Freezing one spin at a time: a lower bound for a 13-site piece of the square lattice in the attractive Hubbard model

The sites, with one orbital each, lie on a square grid:

 1   2
 3   4   5
     6   7   8
         9  10  11
            12  13

The 16 nearest-neighbour bonds are 1–2, 3–4–5, 6–7–8, 9–10–11, 12–13, 1–3, 2–4, 4–6, 5–7, 7–9, 8–10, 10–12 and 11–13. The Hamiltonian is H = −Σ tᵢⱼhᵢⱼ + U Σ nᵢ↑nᵢ↓, where hᵢⱼ = Σσ (c†ᵢσ cⱼσ + h.c.) hops along a bond. The hopping tᵢⱼ is −0.3 on the diagonals 1–4, 2–3, 2–5, 3–6, 4–7, 5–6, 5–8, 6–9, 7–10, 8–9, 8–11, 9–12, 10–13 and 11–12, and 1 on the other bonds, with U = −2.

We bound E₀, the lowest energy of this finite lattice model with 12 electrons, from below using only 13×13 matrices.

Bounds are rounded outwards (lower ones down, upper ones up), unless marked “about”. Gaps and percentages come from the printed numbers.

The one-electron levels are −2.050, −1.922, −1.628, −1.097, −0.785, −0.485, −0.475, −0.115, 0.185, 0.648, 1.711, 2.671 and 3.341, so 12 free electrons close a shell below a gap of 0.010. Minimizing the one-body part and the interaction separately gives about −27.93. From above, the best determinant found gives −22.289 and a matrix-product state of bond dimension 200 gives E₀ ≤ −22.941, a correlation energy of 0.652.

Every multiplet has a state with six electrons of each spin. Write H = H↑ + H↓, where H↑ has the up spins' one-body terms and half of the interaction. The down electrons don't move in H↑ (a Falicov–Kimball model), so its minimum is found by freezing them on six sites, lowering those by 1, and filling the lowest six levels. H↓ has the same minimum. There are 1,716 patterns, in 460 symmetry classes, and all were bounded in interval arithmetic in 0.04 s. These are the lowest eight and the highest two. A bond is cut if just one of its ends holds a frozen electron.

frozen on | equivalent patterns | nearest-neighbour bonds cut | moving electrons there | energy ≥
{1, 4, 5, 7, 10, 13} | 4 | 14 | 4.31 | −11.8684
{1, 4, 7, 10, 11, 12} | 2 | 14 | 4.44 | −11.8329
{1, 4, 7, 8, 9, 13} | 2 | 12 | 4.28 | −11.8014
{1, 2, 4, 7, 10, 13} | 4 | 14 | 4.29 | −11.7958
{1, 4, 5, 6, 10, 13} | 2 | 12 | 4.26 | −11.7869
{1, 4, 7, 8, 9, 10} | 2 | 10 | 4.20 | −11.7844
{1, 4, 5, 6, 7, 10} | 2 | 10 | 4.14 | −11.7559
{1, 4, 5, 6, 7, 13} | 2 | 8 | 4.16 | −11.7429
{1, 2, 6, 9, 11, 13} | 2 | 8 | 3.52 | −11.0854
{1, 3, 5, 9, 11, 13} | 2 | 8 | 3.43 | −11.0446

With {1, 4, 5, 7, 10, 13} frozen, the filled levels are −2.766, −2.527, −2.247, −1.793, −1.465 and −1.070, and the next is −0.544. No pattern cuts more than its 14 bonds. Before rounding, the filled levels add up to the table's first energy, so E₀ ≥ 2×(−11.8684) = −23.7368. That closes 84% of the distance from −27.93 to the upper bound and leaves 122% of the correlation energy.

Nothing yet makes the frozen and the moving electrons share one density, as the two spins do at Sᶻ = 0 in any multiplet. Adding Σ wᵢ(nᵢ↑ − nᵢ↓) to H↑ and subtracting it from H↓ leaves H unchanged, and keeps the halves mirror images. A moving electron now pays wᵢ and a frozen one −wᵢ. The table gives mean densities per spin and site for the pattern above, each rounded on its own, and tuned values of w, with w₁ = 0.

equivalent sites | frozen | moving | trial state | w
1, 13 | 1 | 0.74 | 0.64 | 0
2, 3, 11, 12 | 0 | 0.21 | 0.28 | 0.11
4, 10 | 1 | 0.72 | 0.67 | −0.11
5, 6, 8, 9 | 1/4 | 0.39 | 0.40 | 0.05
7 | 1 | 0.71 | 0.67 | −0.12

lowest patterns now | bonds cut | filled levels' sum ≥ | Σw over the pattern | energy ≥
{2, 3, 6, 8, 9, 11} | 12 | −11.2438 | 0.48 | −11.7238
{1, 4, 7, 8, 9, 13} | 12 | −11.8525 | −0.13 | −11.7225
{1, 4, 7, 10, 11, 12} | 14 | −11.8408 | −0.12 | −11.7208
{1, 4, 5, 6, 10, 13} | 12 | −11.8385 | −0.12 | −11.7185
{2, 3, 5, 8, 11, 12} | 12 | −11.1775 | 0.54 | −11.7175
{1, 2, 3, 7, 10, 13} | 12 | −11.7261 | −0.01 | −11.7161

So E₀ ≥ 2×(−11.7238) = −23.4476, and the gap shrinks by 36%, to 78% of the correlation energy. For other U and electron numbers N the same steps give:

U | N | a lowest pattern at w = 0 | bonds cut | E₀ ≥ | with tuned w | E₀ ≤ (determinant)
−4 | 12 | {1, 4, 7, 10, 11, 12} | 14 | −33.078 | −32.685 | −30.463
0.5 | 12 | {2, 3, 5, 6, 11, 12} | 12 | −14.949 | −14.806 | −14.572
2 | 12 | {2, 3, 5, 6, 11, 12} | 12 | −12.809 | −12.225 | −10.704
4 | 12 | {2, 3, 5, 6, 8, 9} | 12 | −11.013 | −10.072 | −7.518
8 | 12 | {2, 3, 5, 6, 8, 9} | 12 | −8.976 | −8.065 | −5.179
16 | 12 | {2, 3, 5, 6, 8, 9} | 12 | −7.170 | −6.636 | −3.972
−2 | 6 | {4, 7, 10} | 12 | −14.312 | −13.646 | −13.183
−2 | 8 | {1, 4, 7, 10} | 14 | −17.767 | −17.295 | −16.426
−2 | 10 | {1, 4, 7, 10, 13} | 16 | −21.128 | −20.557 | −19.632
−2 | 14 | {1, 4, 5, 7, 10, 11, 12} | 12 | −26.211 | −26.082 | −24.873
−2 | 16 | {2, 3, 4, 7, 8, 9, 11, 12} | 12 | −28.452 | −28.290 | −27.230
−2 | 18 | {2, 3, 5, 6, 7, 8, 9, 11, 12} | 12 | −30.429 | −30.168 | −29.378